Lattice gas on the star lattice, with V₁, V₂, V₃ and V₅

The infinite star lattice has sites (0,−5), (−5,0), (5,0), (3,1), (1,3), (0,5), repeated with periods (4,4) and (−4,8), with metric R² = x² + xy + y². Each site has an occupation n = 0 or 1, and H = Σ V nᵢnⱼ, counting each pair once, with couplings labelled by symmetry class.

class | R² | example | pairs per site
1 | 3 | (5,0) to (3,1) | 1
2 | 4 | (3,1) to (1,3) | 1/2
3 | 13 | (5,0) to (1,3) | 2
5 | 27 | (7,0) to (1,3) | 1

Bound the least energy per site E₀ at each density θ from 0 to 1/2, for (V₁, V₂, V₃, V₅) = (20, 15, 5, 1), (6, 5, 2, 1), (20, 5, 4, 2) and (20, 3, 13, 11).

With spatial averages θ = ⟨n⟩ and P = ⟨nᵢnⱼ⟩, the energy per site is E = V₁P₁ + (1/2)V₂P₂ + 2V₃P₃ + V₅P₅. An inequality that holds in every state of a small cluster can be averaged over all the cluster's symmetry images. That makes it a linear constraint on these moments in any configuration, periodic or not. Below, a, b, c, … are the values on a cluster's sites, in order, and brackets give the classes of their pairs. Coexisting domains of two structures attain the chord between their points (θ, E). Kanamori's method proves a chord to be E₀ by writing E minus the chord as a sum of nonnegative terms.

For (20, 15, 5, 1), E = 20P₁ + (15/2)P₂ + 10P₃ + P₅. A search of periodic cells suggests these structures, with moments (θ, P₁, P₂, P₃, P₅):
I: the empty lattice; (0, 0, 0, 0, 0); E = 0
II: particles only where x − y ≡ 4 mod 6 (6-site cell); (1/6, 0, 0, 0, 0); E = 0
III: particles only where x ≡ 1 mod 6 (18-site cell); (2/9, 0, 0, 0, 1/9); E = 1/9
IV: particles only at (−1,−3), (4,−3), (7,0), (−4,3), (1,3), (1,8), with periods (8,8), (−8,16) (24-site cell); (1/4, 0, 0, 0, 1/4); E = 1/4
V: particles only where y ≡ 1 mod 4 (6-site cell); (1/3, 0, 0, 1/6, 0); E = 5/3
VI: particles only at (3,−4), (4,−3), (−3,−1), (5,0), (−4,3), (1,3), (−3,4), (0,7), with periods (12,0), (0,12) (18-site cell); (4/9, 1/9, 0, 2/9, 2/9); E = 14/3
VII: particles only where x + y ≡ 0, 3, 5 mod 8 (12-site cell); (1/2, 1/6, 1/6, 1/6, 1/2); E = 27/4

Chord I–II is exact, as E = 20P₁ + (15/2)P₂ + 10P₃ + P₅ ≥ 0.
On the 6-site cluster a (4,−3), b (4,−1), c (5,0), d (7,0), e (3,1), f (1,3) [bc, be, ce in class 1; ab, cd, ef in 2; ac, ae, bd, bf, cf, de in 3; ad, af, df in 5], the integer N = a+b+c+d+e+f has ⟨N⟩ = 6θ and ⟨N²⟩ = 6θ + 6P₁ + 6P₂ + 12P₃ + 6P₅, so (N−1)(N−2) ≥ 0 gives L₁ = 1 − 6θ + 3P₁ + 3P₂ + 6P₃ + 3P₅ ≥ 0.
Chord II–III is exact, as E − (2θ − 1/3) = (1/3)L₁ + 19P₁ + (13/2)P₂ + 8P₃ ≥ 0.
On the 5-site cluster a (4,−1), b (5,0), c (7,0), d (3,1), e (1,3) [ab, ad, bd in 1; bc, de in 2; ac, ae, be, cd in 3; ce in 5], N = a+b+c+d+e has ⟨N⟩ = 5θ and ⟨N²⟩ = 5θ + 6P₁ + 4P₂ + 8P₃ + 2P₅, so (N−1)(N−2) ≥ 0 gives L₂ = 1 − 5θ + 3P₁ + 2P₂ + 4P₃ + P₅ ≥ 0.
Chord III–IV is exact, as E − (5θ − 1) = L₂ + 17P₁ + (11/2)P₂ + 6P₃ ≥ 0.
On a (4,−1), b (5,0), c (3,1), d (1,3) [ab, ac, bc in 1; cd in 2; ad, bd in 3], N = a+b+c+d has ⟨N⟩ = 4θ and ⟨N²⟩ = 4θ + 6P₁ + 2P₂ + 4P₃, so (N−1)(N−2) ≥ 0 gives L₃ = 1 − 4θ + 3P₁ + P₂ + 2P₃ ≥ 0.
Chord IV–V is exact, as E − (17θ − 4) = L₂ + 3L₃ + 8P₁ + (5/2)P₂ ≥ 0.
On (4,−1), (5,0), (3,1) [all pairs in class 1], (a+b+c−1)(a+b+c−2) ≥ 0 gives L₄ = 1 − 3θ + 3P₁ ≥ 0.
On a (5,0), b (7,0), c (3,1), d (1,3) [ac in 1; ab, cd in 2; ad, bc in 3; bd in 5], N = a+b+c+d has ⟨N⟩ = 4θ and ⟨N²⟩ = 4θ + 2P₁ + 4P₂ + 4P₃ + 2P₅, so (N−1)(N−2) ≥ 0 gives L₅ = 1 − 4θ + P₁ + 2P₂ + 2P₃ + P₅ ≥ 0.
Chord V–VI is exact, as E − (27θ − 22/3) = 4L₃ + (7/3)L₄ + L₅ + (3/2)P₂ ≥ 0.
On (7,0), (3,1), (1,3) [bc in 2; ab in 3; ac in 5], (b+c−a)(b+c−a−1) ≥ 0 gives L₆ = θ + P₂ − P₃ − P₅ ≥ 0.
On the sites of L₂, N = a+b+c+d+e has ⟨N⟩ = 5θ and ⟨N²⟩ = 5θ + 6P₁ + 4P₂ + 8P₃ + 2P₅, so (N−2)(N−3) ≥ 0 gives L₇ = 3 − 10θ + 3P₁ + 2P₂ + 4P₃ + P₅ ≥ 0.
Chord VI–VII is exact, as E − ((75/2)θ − 12) = (1/2)L₃ + (7/2)L₄ + (5/3)L₆ + (8/3)L₇ ≥ 0.

So at chemical potential μ the ground state has θ = 1/6 for 0 < μ < 2, θ = 2/9 for 2 < μ < 5, θ = 1/4 for 5 < μ < 17, θ = 1/3 for 17 < μ < 27 and θ = 4/9 for 27 < μ < 75/2. A linear program at fixed θ also bounds E₀, starting from the range that the one-site moment leaves each term alone (Fréchet's inequalities). The table gives its bound at the θ of II, III, IV, V, VI and VII as larger clusters are admitted, and the worst gap there, relative to the 238/81 by which VI beats a random arrangement with the same θ, which has E = 616/81.

θ | 1/6 | 2/9 | 1/4 | 1/3 | 4/9 | 1/2 | gap
each term alone (Fréchet) | 0 | 0 | 0 | 0 | 0 | 0 | 230%
plus L on ≤ 3 sites | 0 | 0 | 0 | 0 | 20/9 | 10/3 | 116%
plus L on ≤ 4 sites | 0 | 0 | 0 | 5/3 | 14/3 | 373/60 | 18%
plus L on ≤ 5 sites | 0 | 1/9 | 1/4 | 5/3 | 14/3 | 27/4 | 0
plus L on ≤ 6 sites | 0 | 1/9 | 1/4 | 5/3 | 14/3 | 27/4 | 0

For (6, 5, 2, 1), E = 6P₁ + (5/2)P₂ + 4P₃ + P₅. The candidates are:
I: θ = 0, E = 0
II: θ = 1/6, E = 0
III: θ = 2/9, E = 1/9
V: θ = 1/3, E = 2/3
VI: θ = 4/9, E = 16/9
VIII: particles only where x + 2y ≡ 1, 2 mod 6 (6-site cell); (1/2, 1/6, 0, 1/3, 1/6); E = 5/2

Chord I–II is exact, as E = 6P₁ + (5/2)P₂ + 4P₃ + P₅ ≥ 0.
Chord II–III is exact, as E − (2θ − 1/3) = (1/3)L₁ + 5P₁ + (3/2)P₂ + 2P₃ ≥ 0.
Chord III–V is exact, as E − (5θ − 1) = L₂ + 3P₁ + (1/2)P₂ ≥ 0.
On the sites of L₁, N = a+b+c+d+e+f has ⟨N⟩ = 6θ and ⟨N²⟩ = 6θ + 6P₁ + 6P₂ + 12P₃ + 6P₅, so (N−2)(N−3) ≥ 0 gives L₈ = 1 − 4θ + P₁ + P₂ + 2P₃ + P₅ ≥ 0.
Chord V–VI is exact, as E − (10θ − 8/3) = L₃ + (2/3)L₄ + L₈ + (1/2)P₂ ≥ 0.
Chord VI–VIII is exact, as E − (13θ − 4) = L₄ + L₇ + (1/2)P₂ ≥ 0.
So θ = 1/6 for 0 < μ < 2, θ = 2/9 for 2 < μ < 5, θ = 1/3 for 5 < μ < 10 and θ = 4/9 for 10 < μ < 13. At θ = 4/9 the linear program's bound, with Fréchet's inequalities always kept, drops from 16/9 to 14/9 without L₄. No other single L matters there.

For (20, 5, 4, 2), E = 20P₁ + (5/2)P₂ + 8P₃ + 2P₅. The candidates are:
I: θ = 0, E = 0
II: θ = 1/6, E = 0
III: θ = 2/9, E = 2/9
IX: particles only where x ≡ 0 mod 2 (6-site cell); (1/3, 0, 1/3, 0, 0); E = 5/6
X: particles only where y ≡ 1, 3 mod 6 (18-site cell); (4/9, 1/9, 2/9, 1/9, 2/9); E = 37/9
XI: particles only where 4x − y ≡ 4, 5, 8 mod 12 (6-site cell); (1/2, 1/6, 1/3, 1/6, 1/6); E = 35/6

Chord I–II is exact, as E = 20P₁ + (5/2)P₂ + 8P₃ + 2P₅ ≥ 0.
Chord II–III is exact, as E − (4θ − 2/3) = (2/3)L₁ + 18P₁ + (1/2)P₂ + 4P₃ ≥ 0.
Chord III–IX is exact, as E − ((11/2)θ − 1) = (1/2)L₁ + (1/2)L₂ + 17P₁ + 3P₃ ≥ 0.
On (4,−1), (5,0), (1,3) [ab in 1; ac, bc in 3], (a+b+c−1)(a+b+c−2) ≥ 0 gives L₉ = 1 − 3θ + P₁ + 2P₃ ≥ 0.
Chord IX–X is exact, as E − ((59/2)θ − 9) = (1/2)L₃ + 5L₄ + 2L₈ + (3/2)L₉ ≥ 0.
Chord X–XI is exact, as E − (31θ − 29/3) = (31/6)L₄ + (1/2)L₇ + (3/2)L₈ + (3/2)L₉ ≥ 0.
So θ = 1/6 for 0 < μ < 4, θ = 2/9 for 4 < μ < 11/2, θ = 1/3 for 11/2 < μ < 59/2 and θ = 4/9 for 59/2 < μ < 31.

For (20, 3, 13, 11), E = 20P₁ + (3/2)P₂ + 26P₃ + 11P₅. The candidates are:
I: θ = 0, E = 0
II: θ = 1/6, E = 0
IX: θ = 1/3, E = 1/2
XI: θ = 1/2, E = 10

Chord I–II is exact, as E = 20P₁ + (3/2)P₂ + 26P₃ + 11P₅ ≥ 0.
Chord II–IX is exact, as E − (3θ − 1/2) = (1/2)L₁ + (37/2)P₁ + 23P₃ + (19/2)P₅ ≥ 0.
On (4,−3), (7,0), (1,3) [all pairs in class 5], (a+b+c−1)(a+b+c−2) ≥ 0 gives L₁₀ = 1 − 3θ + 3P₅ ≥ 0.
Chord IX–XI is exact, as E − (57θ − 37/2) = (7/3)L₄ + (3/2)L₈ + (23/2)L₉ + (19/6)L₁₀ ≥ 0.
So θ = 1/6 for 0 < μ < 3 and θ = 1/3 for 3 < μ < 57.

The searches whose results were kept took 0.02 s, with candidate clusters and inequalities already listed.